Local energies for Rydberg atoms with blockade on a graph of six sites and seven bonds

The bonds ⟨ij⟩ are 1–2, 1–3, 2–4, 3–5, 3–6, 4–5, 4–6. Each atom is 0 or 1 (excited, at energy δ), and bonded atoms are never both excited. Each allowed flip has amplitude −g. Enclose the lowest eigenvalue E₀ for
  (a) g = 1; δ = −3
  (b) g = 1; δ = 2
  (c) g = 2 on sites 3, 4 and 1 elsewhere; δ = −1 on sites 5, 6 and −6 elsewhere

Bounds are rounded outwards (lower ones down, upper ones up). Percentages come from the rounded numbers as printed.

(a) No off-diagonal element is positive, so by Perron–Frobenius some ground state is nonnegative and has every symmetry. Up to the site permutations (5 6) and (1 2)(3 4), the amplitudes (with their weights) are ψ₁ on 000000 (1), ψ₂ on 100000 (2), ψ₃ on 001000 (2), ψ₄ on 000010 (2), ψ₅ on 100100 (2), ψ₆ on 100010 (4), ψ₇ on 001100 (1), ψ₈ on 000011 (1), ψ₉ on 100011 (2). The weight w counts the configurations that share an amplitude. H is symmetric for the squared norm Σ wψ², and ⟨H⟩ = Σ wψ(Hψ)/Σ wψ². On the amplitudes, H acts as
  (Hψ)₁ = −2ψ₂ − 2ψ₃ − 2ψ₄
  (Hψ)₂ = −ψ₁ − 3ψ₂ − ψ₅ − 2ψ₆
  (Hψ)₃ = −ψ₁ − 3ψ₃ − ψ₅ − ψ₇
  (Hψ)₄ = −ψ₁ − 3ψ₄ − 2ψ₆ − ψ₈
  (Hψ)₅ = −ψ₂ − ψ₃ − 6ψ₅
  (Hψ)₆ = −ψ₂ − ψ₄ − 6ψ₆ − ψ₉
  (Hψ)₇ = −2ψ₃ − 6ψ₇
  (Hψ)₈ = −2ψ₄ − 6ψ₈ − 2ψ₉
  (Hψ)₉ = −2ψ₆ − ψ₈ − 9ψ₉
The row sums are −6, −7, −6, −7, −8, −9, −8, −10, −12, so E₀ ≥ −12 (Gershgorin).

For any positive ψ, the lowest level is a weighted average of the entry-by-entry ratios Hψ/ψ, as the overlap of ψ with that nonnegative ground state shows. So the least ratio is a lower bound (Barta), while ⟨H⟩ is an upper bound. ψ = (1, 1, 1, 2, 1, 2, 1, 4, 6) gives Hψ = (−8, −9, −6, −15, −8, −21, −8, −40, −62), with ratios of about −8, −9, −6, −7.5, −8, −10.5, −8, −10, −10.33. The least gives E₀ ≥ −21/2 = −10.5, and ⟨H⟩ = (−8 − 18 − 12 − 60 − 16 − 168 − 8 − 160 − 744)/(1 + 2 + 2 + 8 + 2 + 16 + 1 + 16 + 72) = −9.95.

ψ = (2, 2, 1, 3, 1, 5, 1, 9, 16) gives Hψ = (−12, −19, −7, −30, −9, −51, −8, −92, −163), with ratios of about −6, −9.5, −7, −10, −9, −10.2, −8, −10.22, −10.19. The least gives E₀ ≥ −92/9 ≥ −10.2223, and ⟨H⟩ = (−24 − 76 − 14 − 180 − 18 − 1020 − 8 − 828 − 5216)/(4 + 8 + 2 + 18 + 2 + 100 + 1 + 81 + 512) = −71/7 ≤ −10.1428.

Hence −10.2223 ≤ E₀ ≤ −10.1428, a gap of 7.0% of the trial energy's depth below the best unsymmetrized configuration (at −9). Numerically (uncertified) E₀ ≈ −10.1693, so the lower bound has 67% of the slack.

(b) Now
  (Hψ)₁ = −2ψ₂ − 2ψ₃ − 2ψ₄
  (Hψ)₂ = −ψ₁ + 2ψ₂ − ψ₅ − 2ψ₆
  (Hψ)₃ = −ψ₁ + 2ψ₃ − ψ₅ − ψ₇
  (Hψ)₄ = −ψ₁ + 2ψ₄ − 2ψ₆ − ψ₈
  (Hψ)₅ = −ψ₂ − ψ₃ + 4ψ₅
  (Hψ)₆ = −ψ₂ − ψ₄ + 4ψ₆ − ψ₉
  (Hψ)₇ = −2ψ₃ + 4ψ₇
  (Hψ)₈ = −2ψ₄ + 4ψ₈ − 2ψ₉
  (Hψ)₉ = −2ψ₆ − ψ₈ + 6ψ₉
The row sums are −6, −2, −1, −2, 2, 1, 2, 0, 3, so E₀ ≥ −6.

ψ = (5, 2, 2, 2, 1, 1, 1, 1, 1) gives Hψ = (−12, −4, −3, −4, 0, −1, 0, −2, 3), with ratios −2.4, −2, −1.5, −2, 0, −1, 0, −2, 3. The least gives E₀ ≥ −12/5 = −2.4, and ⟨H⟩ = (−60 − 16 − 12 − 16 − 4 − 2 + 6)/(25 + 8 + 8 + 8 + 2 + 4 + 1 + 1 + 2) = −104/59 ≤ −1.7627.

ψ = (19, 7, 6, 7, 3, 3, 2, 3, 2) gives Hψ = (−40, −14, −12, −14, −1, −4, −4, −6, 3), with ratios of about −2.11, −2, −2, −2, −0.33, −1.33, −2, −2, 1.5. The least gives E₀ ≥ −40/19 ≥ −2.1053, and ⟨H⟩ = (−760 − 196 − 144 − 196 − 6 − 48 − 8 − 18 + 12)/(361 + 98 + 72 + 98 + 18 + 36 + 4 + 9 + 8) = −31/16 = −1.9375.

Hence −2.1053 ≤ E₀ ≤ −1.9375, a gap of 8.7% of the trial energy's depth below the best unsymmetrized configuration (at 0). Numerically E₀ ≈ −1.9796, so the lower bound has 75% of the slack.

(c) Now
  (Hψ)₁ = −2ψ₂ − 4ψ₃ − 2ψ₄
  (Hψ)₂ = −ψ₁ − 6ψ₂ − 2ψ₅ − 2ψ₆
  (Hψ)₃ = −2ψ₁ − 6ψ₃ − ψ₅ − 2ψ₇
  (Hψ)₄ = −ψ₁ − ψ₄ − 2ψ₆ − ψ₈
  (Hψ)₅ = −2ψ₂ − ψ₃ − 12ψ₅
  (Hψ)₆ = −ψ₂ − ψ₄ − 7ψ₆ − ψ₉
  (Hψ)₇ = −4ψ₃ − 12ψ₇
  (Hψ)₈ = −2ψ₄ − 2ψ₈ − 2ψ₉
  (Hψ)₉ = −2ψ₆ − ψ₈ − 8ψ₉
The row sums are −8, −11, −11, −5, −15, −10, −16, −6, −11, so E₀ ≥ −16.

ψ = (1, 1, 1, 1, 2, 1, 2, 1, 1) gives Hψ = (−8, −13, −14, −5, −27, −10, −28, −6, −11), with ratios −8, −13, −14, −5, −13.5, −10, −14, −6, −11. The least gives E₀ ≥ −14, and ⟨H⟩ = (−8 − 26 − 28 − 10 − 108 − 40 − 56 − 6 − 22)/(1 + 2 + 2 + 2 + 8 + 4 + 4 + 1 + 2) = −152/13 ≤ −11.6923.

ψ = (3, 4, 7, 1, 10, 1, 18, 1, 1) gives Hψ = (−38, −49, −94, −7, −135, −13, −244, −6, −11), with ratios of about −12.67, −12.25, −13.43, −7, −13.5, −13, −13.56, −6, −11. The least gives E₀ ≥ −122/9 ≥ −13.5556, and ⟨H⟩ = (−114 − 392 − 1316 − 14 − 2700 − 52 − 4392 − 6 − 22)/(9 + 32 + 98 + 2 + 200 + 4 + 324 + 1 + 2) = −563/42 ≤ −13.4047.

Hence −13.5556 ≤ E₀ ≤ −13.4047, a gap of 11% of the trial energy's depth below the best unsymmetrized configuration (at −12). Numerically E₀ ≈ −13.4560, so the lower bound has 66% of the slack.